Bounds on the strength of the ³B₁ → ³A₁ line of triplet dichlorocarbene

Dichlorocarbene, CCl₂, lies in the yz plane, with z pointing from C along the bisector of its two equal bonds. It has C–Cl = 1.69 Å and ∠ClCCl = 128°. Ĥ is the Coulomb Hamiltonian of 14 electrons (26 more are frozen) in 10 orbitals: 7a₁² 6b₂² 2b₁² 8a₁² 2a₂² 7b₂² 9a₁¹ 3b₁¹ of Hartree–Fock (ROHF) in cc-pVDZ, and the 2 virtual combinations closest to the STO-3G space. Its rounded integrals define a finite-basis problem, not the continuum one. Energies are in mEh, with totals counted from E(ROHF) = −956.764 Eh. The spin-averaged Fock levels are 7a₁ −777 (70% on Cl), 6b₂ −620 (72% on Cl), 2b₁ −548 (89% on Cl), 8a₁ −547 (91% on Cl), 2a₂ −493 (100% on Cl), 7b₂ −479 (100% on Cl), 9a₁ −207 (84% on C), 3b₁ −122 (89% on C), 10a₁ 301 (53% on C) and 8b₂ 448 (59% on C). Percentages are uncertified weights of orbitals on sets of like atoms and, below, of vectors in excitations i → a of the ROHF determinant (only the largest are listed). The active orbitals are then relaxed to minimize the mean energy of the two states below (CASSCF), and keep their names.

ψ₀ is the lowest of 1748 ³B₁ states and ψ₁ the lowest of 1702 ³A₁ states (in C₂v), ω above it. Bound T = |⟨ψ₁|Σx|ψ₀⟩|, with the sum over electrons, in bohr, and this component's oscillator strength f = ⅔ωT² (ω in Eh), given sharp floors under the next level of each symmetry. The trial pairs φ₀, φ₁ start from the determinant with ROHF's occupations and its best combination of single excitations (rank 0/1), and are improved by configuration interaction up to the given excitation ranks. Bounds are rounded outwards. Widths are taken from the printed bounds; other table entries, intermediate steps and diagnostics use unrounded values.

As an exception, the bounds on f come from the printed ones on T and ω. The sines s₀ and s₁ and the margin e are rounded up, and the percentage after “at least” down.

ψ₁ is 81% 3b₁ → 10a₁ and 8.7% 2b₁ → 10a₁. The second levels, rounded down and proved by untimed Cholesky factorizations, are β = 197 for ³B₁ (59% 9a₁ → 10a₁) and 238 for ³A₁ (78% 2b₁ → 9a₁). Filling the highest eigenvalues of x in these orbitals, 0.9, 0.34, 0.21, 0, 0, 0, 0 and −0.21, with 14 electrons gives ‖Σx‖ ≤ 2.7.

A trial state with mean energy E and spread σ is within an angle tan θ ≤ σ/(β − E) of its target; call the resulting sines s₀ and s₁. Let t = |⟨φ₁|Σx|φ₀⟩|, and let Δ_j = √(‖Σx φ_j‖² − t²) be the size of whatever else the operator makes of φ_j. Splitting each ψ along and across its φ, Cauchy–Schwarz puts T within e = s₁Δ₀ + s₀Δ₁ + s₀s₁‖Σx‖ of t cos θ₀ cos θ₁.

At rank 4/5, tan θ₀ ≤ 9.033/(197 + 42.952) and tan θ₁ ≤ 2.845/(238 − 120.791), so s₀ = 0.0377 and s₁ = 0.0243. There t = 0.1561, Δ₀ = 0.818 (75% 7a₁ → 3b₁ and 16% 2a₂ → 8b₂) and Δ₁ = 1.15 (71% 7a₁ → 10a₁ and 8.6% 9a₁ → 10a₁). So e = 0.0243×0.818 + 0.0377×1.15 + 0.0377×0.0243×2.7 ≈ 0.066, and T lies between 0.9990×0.1561 − e and 0.1561 + e, in [0.09, 0.23]. Temple's corrections σ²/(β − E) are 0.340 and 0.0691, which put ω in [163.67, 164.09] about E₁ − E₀ = 163.743.
trial pair | dimensions | ms | t | Δ₀ | Δ₁ | s₀ | s₁ | T | ω | f
rank 0/1 | 1/10 | 0.3 | 0.2287 | 0.821 | 1.19 | 0.775 | 0.976 | [0, 4.0] | [−944, 472] | ≤ 5.1
rank 2/3 | 160/646 | 33 | 0.1580 | 0.818 | 1.15 | 0.243 | 0.434 | [0, 1.1] | [136, 179] | [0, 0.15]
rank 3/4 | 656/1319 | 300 | 0.1565 | 0.818 | 1.15 | 0.167 | 0.114 | [0, 0.50] | [161.6, 170.1] | [0, 0.029]
rank 4/5 | 1351/1660 | 820 | 0.1561 | 0.818 | 1.15 | 0.0377 | 0.0243 | [0.09, 0.23] | [163.67, 164.09] | [0.0008, 0.0058]
rank 5/6 | 1700/1702 | 1100 | 0.1562 | 0.818 | 1.15 | 0.00446 | <10⁻⁷ | [0.151, 0.162] | [163.763, 163.769] | [0.00248, 0.00287]

At rank 4/5, 66% of e comes from the lower state's angle alone; the upper state is 117 below its β, and the lower one 240. At rank 5/6, where one trial state is all but exact, T's interval, of first order in the errors, is 7.0% of its middle wide, while ω's, of second order, is 0.0037%. This space has no diffuse or outer correlating orbitals, so the real line can lie far from the model's. The starting pair gives f = 0.00624, at least 117% too high.

Varying C–Cl, with new orbitals, rank 5/6 gives (omitting any geometry where the exact T or ω is too small, or ψ₁ is far from the starting φ₁):
C–Cl | upper state | s₀ | s₁ | T | ω
1.50 Å | 86% 3b₁ → 10a₁ | 0.00480 | <10⁻⁷ | [0.148, 0.160] | [223.612, 223.620]
1.69 Å | 81% 3b₁ → 10a₁ | 0.00446 | <10⁻⁷ | [0.151, 0.162] | [163.763, 163.769]
2.00 Å | 74% 3b₁ → 10a₁ | 0.00408 | <10⁻⁷ | [0.0854, 0.0944] | [78.458, 78.461]

The energy ω falls at each step from 1.50 Å to 2.00 Å.